Ising model on the two-sublattice honeycomb lattice, with J₁, J₂, J₂′, J₄ and J₅

The infinite two-sublattice honeycomb lattice consists of the integer points (x, y) with x − y ≡ 1 (type A) or 2 (type B) mod 3, with metric R² = x² + xy + y². Each site has a spin σ = ±1, and H = Σ J σᵢσⱼ, counting each pair once, with couplings labelled by symmetry class.

class | R² | example | pairs per site
1 | 1 | (1,0) to (0,1), A–B | 3/2
2 | 3 | (1,0) to (0,2), A–A | 3/2
2′ | 3 | (2,0) to (0,1), B–B | 3/2
4 | 7 | (−2,0) to (0,1), A–B | 3
5 | 9 | (−2,0) to (1,0), A–A | 3/2

Bound the ground-state energy per site, E₀, for (J₁, J₂, J₂′, J₄, J₅) = (−3, 1, 1, 1, −1), (6, 1, 1, −1, 1), (−6, −2, 1, 2, 1), (20, −13, 11, −5, 6) and (5, 1, 1, −2, 1).

With spatial averages C = ⟨σᵢσⱼ⟩, the energy per site is E = (3/2)J₁C₁ + (3/2)J₂C₂ + (3/2)J₂′C₂′ + 3J₄C₄ + (3/2)J₅C₅. An inequality that holds in every state of a small cluster can be averaged over all the cluster's symmetry images. That makes it a linear constraint on these moments in any configuration, periodic or not. Below, a, b, c, … are the values on a cluster's sites, in order, and brackets give the classes of their pairs. Each step adds a constraint that the last optimum violates, and minimizes E again. The steps were picked from a wider search, with the final certificate known.

For (−3, 1, 1, 1, −1), E = −(9/2)C₁ + (3/2)C₂ + (3/2)C₂′ + 3C₄ − (3/2)C₅. Term by term, E ≥ −12 at the moments (C₁, C₂, C₂′, C₄, C₅) = (1, −1, −1, −1, 1).
On the triangle a (1,0), b (2,0), c (0,1) [ab, ac in class 1; bc in 2′], ⟨(b+c−a)²⟩ = 3 − 4C₁ + 2C₂′ ≥ 1, as the sum is odd, so L₁ = 1 − 2C₁ + C₂′ ≥ 0. It was −2 at the last optimum; now linear programming gives E ≥ −9 at (1, −1, 1, −1, 1).
On the triangle a (−2,0), b (1,0), c (0,1) [bc in 1; ac in 4; ab in 5], (a−b+c)² ≥ 1 gives L₂ = 1 − C₁ + C₄ − C₅ ≥ 0. It was −2; now E ≥ −6 at (1, −1, 1, −1, −1).
On (1,0), (3,1), (0,2) [ac in 2; ab, bc in 4], (a+b+c)² ≥ 1 gives L₃ = 1 + C₂ + 2C₄ ≥ 0. It was −2; now E ≥ −9/2 at (1, −1, 1, 0, 0).
On (1,0), (−1,1), (0,2) [all pairs in class 2], (a+b+c)² ≥ 1 gives L₄ = 1 + 3C₂ ≥ 0. It was −2; now E ≥ −4 at (1, −1/3, 1, −1/3, −1/3).
The certificate is E + 4 = (3/2)L₁ + (3/2)L₂ + (3/4)L₃ + (1/4)L₄, in which no term is negative. From above, a search of periodic cells suggests σ = −1 only where y ≡ 0, 1 mod 4 (8-site cell). Per cell 4 of 12, 8 of 12, 8 of 12, 16 of 24 and 4 of 12 pairs are antiparallel, and the moments are (1/3, −1/3, −1/3, −1/3, 1/3), so E₀ = −4.
Relative to the ordering energy (a uniformly random configuration’s energy minus this one’s), 4, the gap went 200%, 125%, 50%, 13%, 0, and dropping one constraint reopens it to 75% (L₁), 50% (L₂), 25% (L₃) or 13% (L₄). The simpler choice of σ = −1 only where x − y ≡ 1, 2, 4 mod 9 (6-site cell) has moments (1/3, 1/9, 1/9, −5/9, −1/3), so the certificate's nonzero terms are L₁ = 4/9, L₂ = 4/9 and L₄ = 4/3, and it lies (3/2)·(4/9) + (3/2)·(4/9) + (1/4)·(4/3) = 5/3 above the lower bound.

For (6, 1, 1, −1, 1), E = 9C₁ + (3/2)C₂ + (3/2)C₂′ − 3C₄ + (3/2)C₅. With L₁ to L₄, E ≥ −31/2 at (−1, −1/3, −1, 1, −1).
On the sites of L₁, (a+b+c)² ≥ 1 gives L₅ = 1 + 2C₁ + C₂′ ≥ 0. It was −2; now E ≥ −25/2 at (−1, −1/3, 1, 1, −1).
On (−1,0), (0,1), (0,2) [bc in 1; ab in 2′; ac in 4], (b+c−a)² ≥ 1 gives L₆ = 1 + C₁ − C₂′ − C₄ ≥ 0. It was −2; now E ≥ −17/2 at (−1/3, −1/3, −1/3, 1, −1).
On (1,−3), (−2,0), (1,0) [all pairs in class 5], (a+b+c)² ≥ 1 gives L₇ = 1 + 3C₅ ≥ 0. It was −2; now E ≥ −15/2 at (−1/3, −1/3, −1/3, 1, −1/3).
On the sites of L₃, (a−b+c)² ≥ 1 gives L₈ = 1 + C₂ − 2C₄ ≥ 0. It was −4/3; now E ≥ −41/6 at (−5/9, −1/3, 1/9, 1/3, −1/3).
On (1,0), (0,1), (0,2) [ab, bc in 1; ac in 2], (a+b+c)² ≥ 1 gives L₉ = 1 + 2C₁ + C₂ ≥ 0. It was −4/9; now E ≥ −13/2 at (−1/2, 0, 0, 1/2, −1/3).
On a (0,−1), b (2,0), c (−1,1), d (0,1), e (0,2) [cd, de in 1; ac, ce in 2; bd in 2′; ad, be in a further class 3, with R² = 4; ab, bc in 4; ae in 5], ⟨(a−b+c+d+e)²⟩ = 5 + 4C₁ + 4C₂ − 2C₂′ − 4C₄ + 2C₅ ≥ 1, so L₁₀ = 2 + 2C₁ + 2C₂ − C₂′ − 2C₄ + C₅ ≥ 0. It was −1/3; now E ≥ −63/10 at (−7/15, 1/5, −1/15, 3/5, −1/3).
On (0,−1), (1,0), (2,0) [bc in 1; ab in 2; ac in 4], (b+c−a)² ≥ 1 gives L₁₁ = 1 + C₁ − C₂ − C₄ ≥ 0. It was −4/15; now E ≥ −37/6 at (−5/9, 1/9, 1/9, 1/3, −1/3).
The certificate is E + 37/6 = 3L₅ + (1/2)L₆ + (1/6)L₇ + L₁₀ + (1/2)L₁₁. Take σ = −1 only at (0,−1), (1,0), (2,0), (−1,1), (1,2), (0,4), with periods (3,−3), (3,3) (12-site cell). Per cell 14 of 18, 8 of 18, 8 of 18, 12 of 36 and 12 of 18 pairs are antiparallel, which matches the optimum, so E₀ = −37/6.
Relative to the ordering energy, 37/6, the gap went 151%, 103%, 38%, 22%, 11%, 5.4%, 2.2%, 0, and dropping one constraint reopens it to 30% (L₅), 5.4% (L₇), 5.4% (L₁₀) or 2.2% (L₁₁). Dropping just L₆ costs nothing. For general couplings the multipliers are (3J₁ + 6J₄)/4 on L₅, (2J₁ − J₂ − 4J₂′ + 6J₄)/2 on L₆, (J₁ − 2J₂ − 2J₂′ + 6J₄ + 6J₅)/12 on L₇, (2J₂ + 2J₂′ − J₁ − 6J₄)/4 on L₁₀ and (2J₂′ − J₁ − J₂ − 6J₄)/2 on L₁₁. Varying J₅ alone, the proof holds for J₅ ≥ 2/3.

For (−6, −2, 1, 2, 1), E = −9C₁ − 3C₂ + (3/2)C₂′ + 6C₄ + (3/2)C₅. With L₁ to L₁₁, E ≥ −13 at (1, 1, 1, −1/3, −1/3).
On the sites of L₁₁, (a−b+c)² ≥ 1 gives L₁₂ = 1 − C₁ − C₂ + C₄ ≥ 0. It was −4/3; now E ≥ −9 at (1, −1/3, 1, −1/3, −1/3).
On the sites of L₉, (a−b+c)² ≥ 1 gives L₁₃ = 1 − 2C₁ + C₂ ≥ 0. It was −4/3; now E ≥ −8 at (1/2, 0, 0, −1/2, −1/3).
On the sites of L₁₀, ⟨(a+b+c−d+e)²⟩ = 5 − 4C₁ + 4C₂ − 2C₂′ + 4C₄ + 2C₅ ≥ 1, so L₁₄ = 2 − 2C₁ + 2C₂ − C₂′ + 2C₄ + C₅ ≥ 0. It was −1/3; now E ≥ −55/7 at (3/7, 1/21, −1/7, −11/21, −1/3).
On (2,0), (0,1), (1,3) [ab in 2′; ac, bc in 4], (a+b+c)² ≥ 1 gives L₁₅ = 1 + C₂′ + 2C₄ ≥ 0. It was −4/21; now E ≥ −39/5 at (7/15, 1/15, −1/15, −7/15, −1/3).
On a (1,0), b (2,0), c (0,1), d (2,1), e (3,1), f (0,2), g (1,3), add these lines, whose means follow the arrows:
  −2ac − 3(bd + cf) − 4de → −12C₁
  2af − (df + fg) − 2ad − 3dg → −5C₂
  3bc + 2be → 5C₂′
  3(bg + cg) + 2(ae + ef) → 10C₄
  2eg − (bf + cd) → 0, in class 3
Over 2⁷ states the least sum is −10, so L₁₆ = 10 − 12C₁ − 5C₂ + 5C₂′ + 10C₄ ≥ 0. It was −14/15; now E ≥ −23/3 at (5/9, 1/9, 1/9, −1/3, −1/3).
The certificate is E + 23/3 = (23/48)L₇ + (11/4)L₁₂ + (19/16)L₁₃ + (1/16)L₁₄ + (5/16)L₁₆. Take σ = −1 only where x + y ≡ 0, 1, 2 mod 6 (12-site cell). Per cell 4 of 18, 8 of 18, 8 of 18, 24 of 36 and 12 of 18 pairs are antiparallel, which matches the optimum, so E₀ = −23/3.
Relative to the ordering energy, 23/3, the gap went 70%, 17%, 4.3%, 2.5%, 1.7%, 0, and dropping one constraint reopens it to 8.1% (L₇), 28% (L₁₂), 0.43% (L₁₄) or 1.7% (L₁₆). Dropping just L₁₃ costs nothing. As C₁ = 5/9 − (5/144)L₇ − (5/12)L₁₂ − (25/48)L₁₃ + (5/48)L₁₄ + (1/48)L₁₆, any configuration within ε of E₀ has 5/9 − (25/57)ε ≤ C₁ ≤ 5/9 + (5/3)ε.

For (20, −13, 11, −5, 6), E = 30C₁ − (39/2)C₂ + (33/2)C₂′ − 15C₄ + 9C₅. With L₁ to L₁₆, E ≥ −39 at (0, 1, −1, 0, −1/3).
On (1,−1), (2,0), (0,1) [all pairs in class 2′], (a+b+c)² ≥ 1 gives L₁₇ = 1 + 3C₂′ ≥ 0. It was −2; now E ≥ −33 at (−1/3, 1, −1/3, −1/3, −1/3).
On (0,−1), (1,0), (0,2) [ab, bc in 2; ac in 5], (a−b+c)² ≥ 1 gives L₁₈ = 1 − 2C₂ + C₅ ≥ 0. It was −4/3; now E ≥ −30 at (−1/3, 1/3, −1/3, 1/3, −1/3).
On a (1,0), b (2,0), c (4,0), d (0,1), e (2,1), f (0,2), g (1,2), k (1,3), add:
  2df + ad + be + eg + fg − gk → 5C₁
  af − (ae + ek + fk) − 2ce → −4C₂
  bd + bg + dg → 3C₂′
  −(bk + cg + dk) → −3C₄
  ac + ck → 2C₅
  bf − bc → 0, in class 3
Over 2⁸ states the least sum is −5, so L₁₉ = 5 + 5C₁ − 4C₂ + 3C₂′ − 3C₄ + 2C₅ ≥ 0. It was −2/3; now E ≥ −27 at (−1/2, 1/3, 0, 1/6, −1/3).
The certificate is E + 27 = 3L₅ + (3/2)L₁₁ + (9/2)L₁₉. Take σ = −1 only where 2x − 5y ≡ 1, 2, 4, 5, 10, 13, 14, 17 mod 24 (16-site cell). Per cell 18 of 24, 8 of 24, 12 of 24, 20 of 48 and 16 of 24 pairs are antiparallel, which matches the optimum, so E₀ = −27.
Relative to the ordering energy, 27, the gap went 44%, 22%, 11%, 0, and dropping one constraint reopens it to 9.9% (L₅), 4.4% (L₁₁) or 11% (L₁₉). For general couplings the multipliers are (9J₁ − 6J₂′ + 18J₄)/8 on L₅, (3J₁ + 4J₂ − 6J₂′ − 2J₄ + 8J₅)/16 on L₇, (9J₁ − 18J₂′ − 6J₄)/8 on L₁₁, (3J₁ − 12J₂ − 6J₂′ + 30J₄)/16 on L₁₈ and (6J₂′ − 3J₁ − 6J₄)/8 on L₁₉. Varying J₅ alone, the proof holds for J₅ ≥ 6.

For (5, 1, 1, −2, 1), E = (15/2)C₁ + (3/2)C₂ + (3/2)C₂′ − 6C₄ + (3/2)C₅. With L₁ to L₁₉, E ≥ −7 at (−3/7, 1/21, −1/7, 11/21, −1/3).
On the sites of L₁₅, (a+b−c)² ≥ 1 gives L₂₀ = 1 + C₂′ − 2C₄ ≥ 0. It was −4/21; now E ≥ −34/5 at (−7/15, 1/15, −1/15, 7/15, −1/3).
On the sites of L₁₆, add:
  3de + 2(ac + bd + cf) + ab → 10C₁
  2af − (ad + df) − 2dg → −2C₂
  3bc + be → 4C₂′
  −2(ae + bg + cg + ef) → −8C₄
  bf + cd − 2eg → 0, in class 3
Over 2⁷ states the least sum is −8, so L₂₁ = 4 + 5C₁ − C₂ + 2C₂′ − 4C₄ ≥ 0. It was −2/5; now E ≥ −13/2 at (−5/12, −1/12, −1/6, 5/12, −1/3).
On a cluster of 9 sites, optimized weights (not listed), checked on all 2⁹ states, give L₂₂ = 15 + 20C₁ − 2C₂ + 9C₂′ − 12C₄ + 2C₅ ≥ 0. It was −1/3; now E ≥ −45/7 at (−3/7, −1/7, −1/7, 3/7, −1/7).
The certificate is E + 45/7 = (15/14)L₁₀ + (3/14)L₂₀ + (3/14)L₂₁ + (3/14)L₂₂. Take σ = −1 only where 4x − y ≡ 1, 2, 8, 10, 13, 16, 20 mod 21 (14-site √7×√7 cell). Per cell 15 of 21, 12 of 21, 12 of 21, 12 of 42 and 12 of 21 pairs are antiparallel, which matches the optimum, so E₀ = −45/7.
Relative to the ordering energy, 45/7, the gap went 8.9%, 5.8%, 1.1%, 0, and dropping one constraint reopens it to 5.8% (L₁₀), 0.28% (L₂₀), 0.80% (L₂₁) or 1.1% (L₂₂). The simpler choice of σ = −1 only at (0,−1), (1,0), (2,0), (−1,1), (1,2), (0,4), with periods (3,−3), (3,3) (12-site cell) has moments (−5/9, 1/9, 1/9, 1/3, −1/3), so the certificate's nonzero term is L₂₀ = 4/9, and it lies (3/14)·(4/9) = 2/21 above the lower bound.

The searches whose results were kept took 1 s.